Four estimates tested against bounds for a lattice exciton on a sawtooth ring of three triangles

The bonds ⟨ij⟩ are 1–2, 1–3, 1–5, 1–6, 2–3, 3–4, 3–5, 4–5, 5–6. An electron hops with amplitude −t and a hole with −t′. They have energy U on the same site and V on bonded sites. On which side of the lowest eigenvalue E₀ do the usual estimates from three moments of a state φ fall?
  (a) t = 1; t′ = 2; U = −4; V = −1; φ is spread over all configurations
  (b) t = 1; t′ = 3; U = −12; V = −2; φ is spread over all configurations

Bounds are rounded outwards (lower ones down, upper ones up), while estimates and Ritz values are rounded to the nearest. Percentages come from the rounded numbers as printed.

(a) Let ψ depend on the particles' sites, in the order named. No off-diagonal element is positive, so by Perron–Frobenius some ground state is nonnegative and has every symmetry. Up to the site permutations (1 3 5)(2 4 6) and (1 3)(4 6), the amplitudes (with their weights) are ψ₁ on [1,1] (3), ψ₂ on [1,2] (6), ψ₃ on [1,3] (6), ψ₄ on [1,4] (3), ψ₅ on [2,1] (6), ψ₆ on [2,2] (3), ψ₇ on [2,4] (6), ψ₈ on [2,5] (3). The weight w counts the configurations that share an amplitude. H is symmetric for the squared norm Σ wψ², and ⟨H⟩ = Σ wψ(Hψ)/Σ wψ². On the amplitudes, H acts as
  (Hψ)₁ = −4ψ₁ − 4ψ₂ − 6ψ₃ − 2ψ₅
  (Hψ)₂ = −2ψ₁ − 2ψ₂ − 2ψ₃ − ψ₄ − ψ₆ − ψ₇
  (Hψ)₃ = −3ψ₁ − 2ψ₂ − 4ψ₃ − 2ψ₄ − ψ₅ − ψ₈
  (Hψ)₄ = −2ψ₂ − 4ψ₃ − 2ψ₇
  (Hψ)₅ = −ψ₁ − ψ₃ − 3ψ₅ − 2ψ₆ − 2ψ₇ − 2ψ₈
  (Hψ)₆ = −2ψ₂ − 4ψ₅ − 4ψ₆
  (Hψ)₇ = −ψ₂ − ψ₄ − 2ψ₅ − 2ψ₈
  (Hψ)₈ = −2ψ₃ − 4ψ₅ − 4ψ₇

φ = (1, 1, 1, 1, 1, 1, 1, 1) has Hφ = (−16, −9, −13, −8, −11, −10, −6, −10) and H²φ = (200, 100, 155, 82, 114, 102, 59, 94). Its means of H, H² and H³ are −366/36, 4002/36, −44586/36, so its energy is η = −61/6, with variance σ² = 281/36 and third central moment κ = 1361/27. In the span of φ and Hφ, the Ritz values are η + y ± √(y² + σ²) with y = κ/(2σ²), here −3899/562 ± √(7409284/710649 + 281/36) ≈ −11.208, −2.668, and φ's squared overlap with the lower state is p = [1 + y/√(y² + σ²)]/2 ≈ 0.878.

For any positive ψ, the lowest level is a weighted average of the entry-by-entry ratios Hψ/ψ, as the overlap of ψ with that nonnegative ground state shows. So the least ratio is a lower bound (Barta), while ⟨H⟩ is an upper bound. ψ = (58, 28, 44, 23, 26, 22, 13, 22) gives Hψ = (−660, −318, −500, −258, −294, −248, −147, −244), with ratios of about −11.38, −11.36, −11.36, −11.22, −11.31, −11.27, −11.31, −11.09. The least gives E₀ ≥ −330/29 ≥ −11.3794, and ⟨H⟩ = (−114840 − 53424 − 132000 − 17802 − 45864 − 16368 − 11466 − 16104)/(10092 + 4704 + 11616 + 1587 + 4056 + 1452 + 1014 + 1452) ≤ −11.3381.

Hence −11.3794 ≤ E₀ ≤ −11.3381, a gap of 0.56% of the trial energy's depth below the best unsymmetrized configuration (at −4). Numerically (uncertified) E₀ ≈ −11.3387, so the lower bound has 99% of the slack.

Set against that enclosure, the estimates from φ (with the Ritz values and p unrounded) are
  Weinstein, η − σ: −12.961, below E₀
  Temple, η − σ²/(β − η) with the upper Ritz value for β: −11.208, above E₀
  Davidson, which multiplies the lower Ritz value's gain on η by 2 − p: −11.334, above E₀
  connected moments, η − σ⁴/κ: −11.375, undecided
Temple's formula has returned the lower Ritz value, an upper bound: it needs a β that is at most the second level.

(b) Now
  (Hψ)₁ = −12ψ₁ − 6ψ₂ − 8ψ₃ − 2ψ₅
  (Hψ)₂ = −3ψ₁ − 3ψ₂ − 3ψ₃ − ψ₄ − ψ₆ − ψ₇
  (Hψ)₃ = −4ψ₁ − 3ψ₂ − 6ψ₃ − 3ψ₄ − ψ₅ − ψ₈
  (Hψ)₄ = −2ψ₂ − 6ψ₃ − 2ψ₇
  (Hψ)₅ = −ψ₁ − ψ₃ − 5ψ₅ − 3ψ₆ − 3ψ₇ − 3ψ₈
  (Hψ)₆ = −2ψ₂ − 6ψ₅ − 12ψ₆
  (Hψ)₇ = −ψ₂ − ψ₄ − 3ψ₅ − 3ψ₈
  (Hψ)₈ = −2ψ₃ − 6ψ₅ − 6ψ₇

φ = (1, 1, 1, 1, 1, 1, 1, 1) has Hφ = (−28, −12, −18, −10, −16, −20, −8, −14) and H²φ = (584, 212, 316, 148, 252, 360, 112, 180). Its means of H, H² and H³ are −540/36, 9168/36, −161616/36, so η = −15, with σ² = 89/3 and κ = 662/3. The Ritz values are −1004/89 ± √(109561/7921 + 89/3) ≈ −17.876, −4.686, and p ≈ 0.782.

ψ = (57, 19, 28, 12, 15, 20, 6, 10) gives Hψ = (−1052, −350, −514, −218, −268, −368, −106, −182), with ratios of about −18.46, −18.42, −18.36, −18.17, −17.87, −18.4, −17.67, −18.2. The least gives E₀ ≥ −1052/57 ≥ −18.4562, and ⟨H⟩ = (−179892 − 39900 − 86352 − 7848 − 24120 − 22080 − 3816 − 5460)/(9747 + 2166 + 4704 + 432 + 1350 + 1200 + 216 + 300) ≤ −18.3677.

Hence −18.4562 ≤ E₀ ≤ −18.3677, a gap of 1.4% of the trial energy's depth below the best unsymmetrized configuration (at −12). Numerically E₀ ≈ −18.3710, so the lower bound has 96% of the slack.

Set against that enclosure, the estimates from φ (with the Ritz values and p unrounded) are
  Weinstein: −20.447, below E₀
  Temple: −17.876, above E₀
  Davidson: −18.503, below E₀
  connected moments: −18.988, below E₀